Model of an ion on sidebands of two modes with a Stark term and a Kerr term: which of two sectors lies lower

A doublet (σz = ±1, σ₊ = σ₋† = |↑⟩⟨↓|) couples to untruncated oscillators a and b. In units of a's quantum,
H = a†a + b†b + 1.5σz + 0.1σz a†a + 0.5a†²a² + 0.2(a²σ₊ + a†²σ₋) + 1.5(b†σ₊ + bσ₋).
E₁ is the lowest energy among the states that H connects to |0,0,↓⟩ (no quanta in a, none in b), and E₂ the same for |1,0,↓⟩. Enclose E₂ − E₁.

Bounds, which may include a small safety margin, are rounded outwards (lower ones down, upper ones up), and pivots are rounded down. Gaps come from the printed numbers.

First sector. a²σ₊ annihilates |0,0,↓⟩, and b†σ₊ and a†²σ₋ alternately generate |0,0,↓⟩, |0,1,↑⟩, |2,1,↓⟩, |2,2,↑⟩, |4,2,↓⟩, …. In this chain d(n) = ⟨n|H|n⟩ and β(n) = ⟨n−1|H|n⟩², counting sites from 0.
|2j,j,↓⟩: d(2j) = 2j + j − 1.5 − 0.1(2j) + 0.5(2j)(2j−1) = 2j² + 1.8j − 1.5, β(2j) = 0.04(2j)(2j−1).
|2j,j+1,↑⟩: d(2j+1) = 2j + (j+1) + 1.5 + 0.1(2j) + 0.5(2j)(2j−1) = 2j² + 2.2j + 2.5, β(2j+1) = 2.25(j+1).
Thus d = −1.5, 2.5, 2.3, 6.7, 10.1, 14.9, 21.9, 27.1, … and β = 0, 2.25, 0.08, 4.5, 0.48, 6.75, 1.2, 9, ….

Second sector. a²σ₊ annihilates |1,0,↓⟩, and b†σ₊ and a†²σ₋ alternately generate |1,0,↓⟩, |1,1,↑⟩, |3,1,↓⟩, |3,2,↑⟩, |5,2,↓⟩, ….
|2j+1,j,↓⟩: d(2j) = (2j+1) + j − 1.5 − 0.1(2j+1) + 0.5(2j+1)(2j) = 2j² + 3.8j − 0.6, β(2j) = 0.04(2j+1)(2j).
|2j+1,j+1,↑⟩: d(2j+1) = (2j+1) + (j+1) + 1.5 + 0.1(2j+1) + 0.5(2j+1)(2j) = 2j² + 4.2j + 3.6, β(2j+1) = 2.25(j+1).
Thus d = −0.6, 3.6, 5.2, 9.8, 15, 20, 28.8, 34.2, … and β = 0, 2.25, 0.24, 4.5, 0.8, 6.75, 1.68, 9, ….

In the first sector, ψ = (50, −17, 1) has Σψ² = 2790 and Σdψ² = −3750 + 722.5 + 2.3 = −3025.2, and the links subtract 2(850√2.25 + 17√0.08) ≥ 2559.6, so ⟨H⟩ ≤ (−3025.2 − 2559.6)/2790 ≤ −2.001. For any weight q > 0, a link can lower the energy by at most qψ(n)² + (β/q)ψ(n−1)², by a completed square. So H ≥ diag R, with R(n) = d(n) − q(n) − β(n+1)/q(n+1) and q(0) = 0. In the second sector, q(2j) = 1.6(2j+1) and q(2j+1) = 5(j+1) give, for n ≥ 1,
R(2j) = 2j² + 3.8j − 0.6 − 1.6(2j+1) − 0.45 = 2j² + 0.6j − 2.65,
R(2j+1) = 2j² + 4.2j + 3.6 − 5(j+1) − 0.025(2j+2) = 2j² − 0.85j − 1.45.
Beyond site 3, R(n) ≥ R(5) = 4.85 ≥ x = −1.086, so there the pivots of H − x, eliminated inwards by p(n) = d(n) − x − β(n+1)/p(n+1), are at least q(n). From q(4) = 8, rounding down:
p(3): 10.886 − 0.8/8 → 10.786
p(2): 6.286 − 4.5/10.786 → 5.868
p(1): 4.686 − 0.24/5.868 → 4.645
p(0): 0.486 − 2.25/4.645 → 0.001
All are positive, so E₂ ≥ −1.086 > −2.001 ≥ E₁.

Conversely, for E₂, ψ = (50, −16, 1) has Σψ² = 2757 and Σdψ² = −1500 + 921.6 + 5.2 = −573.2, and the links subtract 2(800√2.25 + 16√0.24) ≥ 2415.6, so ⟨H⟩ ≤ (−573.2 − 2415.6)/2757 ≤ −1.084. For E₁, q(2j) = 1.6(2j) and q(2j+1) = 4(j+1) give
R(2j) = 2j² + 1.8j − 1.5 − 1.6(2j) − 0.5625 = 2j² − 1.4j − 2.0625,
R(2j+1) = 2j² + 2.2j + 2.5 − 4(j+1) − 0.025(2j+1) = 2j² − 1.85j − 1.525.
Beyond site 3, R(n) ≥ R(5) = 2.775 ≥ x = −2.004, and from q(4) = 6.4:
p(3): 8.704 − 0.48/6.4 → 8.629
p(2): 4.304 − 4.5/8.629 → 3.782
p(1): 4.504 − 0.08/3.782 → 4.482
p(0): 0.504 − 2.25/4.482 → 0.001
Hence 0.915 ≤ E₂ − E₁ ≤ −1.084 + 2.004 = 0.92.

With more digits, and the two gaps' sum relative to the splitting of about 0.918:
last site kept | E₁ | E₂ | both gaps/splitting | decided | time
1 | [−2.0026, −1.9999] | [−1.0854, −1.0806] | 0.0082 | yes | 6 ms
2 | [−2.00215, −2.00186] | [−1.08456, −1.08427] | 6.3e-4 | yes | 7 ms
3 | [−2.0021243, −2.0021216] | [−1.0845348, −1.0845322] | 5.8e-6 | yes | 6 ms
So 0.9175868 ≤ E₂ − E₁ ≤ 0.9175921 from the last row, against 0.9 without the coupling. The last row's upper states have ⟨a†a⟩ ≈ 0.00119, ⟨b†b⟩ ≈ 0.101 and ⟨σz⟩ ≈ −0.799, against ⟨a†a⟩ ≈ 1.00, ⟨b†b⟩ ≈ 0.0951 and ⟨σz⟩ ≈ −0.811 (uncertified).

With the couplings scaled by λ:
λ | E₂ − E₁
0.25 | [0.901, 0.902]
0.5 | [0.905, 0.906]
0.75 | [0.911, 0.912]
1 | [0.917, 0.918]
1.25 | [0.922, 0.923]
1.5 | [0.926, 0.927]
2 | [0.928, 0.929]